A donor off centre in a square quantum well

An electron between hard walls at z = 0 and 1 has H = ½p² − 1/r, with r measured from z = 0.25 on the axis, in effective atomic units. In the continuum, enclose E, the lowest level with L_z = 0, measured from ½π².

Bounds are rounded outwards (lower ones down, upper ones up), with the costs Δ rounded down, and θ and the lowest K up. Percentages come from the printed bounds, and the one after “at most” is rounded up.

With ρ the distance in the plane, 1/r ≤ 1/ρ gives the two-dimensional level n = 1/2, E ≥ −2.

Subband n is sin(nπz). The next six subbands, 2, 3, 4, 5, 6 and 7, cost 3, 8, 15, 24, 35 and 48 times ½π² more than the lowest, or at least Δ = 14.8, 39.4, 74, 118, 172 and 236. Hydrogen's ground state gives ⟨1/r⟩ ≤ √(2⟨K⟩) for the whole kinetic energy K. The ratio of that bound to K's excess over the threshold falls as K grows. So in the higher subbands it is greatest at their lowest K, about 19.8, where it's √39.6/14.8 ≤ θ = 0.43. So 0.57Δ is left after the attraction. Let V(ρ) be the elements of 1/r from the lowest subband, with V₁ the diagonal one. Keeping that subband alone, the planar well of depth V₁ bounds E from above. Completing a square with each higher subband's remaining cost gives the deeper well W = V₁ + ΣV²/(0.57Δ), which bounds it from below. The table shows three of the V. Its W sums five, unrounded, and charges the rest of the variance to the sixth Δ.
ρ | 1/ρ | V₁ | V to 2 | V to 3 | V to 4 | variance of 1/r | W | 0.63/ρ + 0.511
0.04 | 25.0 | 6.39 | 4.5 | 1.7 | −0.65 | 33 | 9.07 | 16.3
0.06 | 16.7 | 5.59 | 3.5 | 1.1 | −0.57 | 17 | 7.13 | 11.0
0.1 | 10.0 | 4.58 | 2.3 | 0.45 | −0.42 | 6.3 | 5.23 | 6.81
0.2 | 5.00 | 3.26 | 1.0 | 0.0012 | −0.18 | 1.2 | 3.39 | 3.66
0.4 | 2.50 | 2.07 | 0.33 | −0.065 | −0.031 | 0.11 | 2.09 | 2.09
0.6 | 1.67 | 1.50 | 0.14 | −0.039 | −0.0048 | 0.020 | 1.51 | 1.56
0.9 | 1.11 | 1.06 | 0.050 | −0.017 | 7.1e-4 | 0.0028 | 1.06 | 1.21
1 | 1.00 | 0.958 | 0.038 | −0.014 | 9.1e-4 | 0.0016 | 0.958 | 1.14
2 | 0.500 | 0.494 | 0.0054 | −0.0022 | 3.4e-4 | 3.4e-5 | 0.494 | 0.826
The last column is proved to exceed W, so E ≥ −0.511 − 0.63²/(2·0.5²) ≥ −1.305. The mean squared separation along z is 1·(7/48 − 0.5/π²) ≈ 0.0952, so far out V₁ ≈ 1/ρ − 0.0476/ρ³.

Fine staircases put V₁'s level between −0.9532 and −0.9486, so E ≤ −0.9486. All the V² add up to the variance of 1/r in the lowest subband, so W's sum can stop after a few terms, with the remainder charged to the next Δ:
terms | next Δ | lower | gap/binding | seconds
0 | 14.8 | −1.0400 | 9.6% | 0.6
1 | 39.4 | −1.0181 | 7.3% | 0.7
2 | 74 | −1.0131 | 6.8% | 0.7
3 | 118 | −1.0111 | 6.6% | 0.7
5 | 236 | −1.0099 | 6.5% | 0.7
So one subband misses at most 6.5% of the binding energy, which is taken at the upper bound. The staircases' own error is 7.5% of the last gap.

The one-subband state has ⟨ρ⟩ ≈ 0.872 and ⟨V₁⟩ ≈ 1.51, and ⟨V²⟩/Δ is 0.41/14.8 ≈ 0.028 for 2, 0.034/39.4 ≈ 8.6e-4 for 3, 0.0098/74 ≈ 1.3e-4 for 4, 0.045/118 ≈ 3.8e-4 for 5 and 0.040/172 ≈ 2.3e-4 for 6 (uncertified).

Moving the donor (at the centre only odd n couple):
its z | θ | lower | upper | gap/binding
0.5 | 0.24 | −1.2041 | −1.1749 | 2.5%
0.375 | 0.43 | −1.1664 | −1.1058 | 5.5%
0.25 | 0.43 | −1.0099 | −0.9486 | 6.5%
0.125 | 0.43 | −0.8171 | −0.7905 | 3.4%
0 | 0.43 | −0.68182 | −0.67231 | 1.4%
−0.25 | 0.43 | −0.52948 | −0.52634 | 0.60%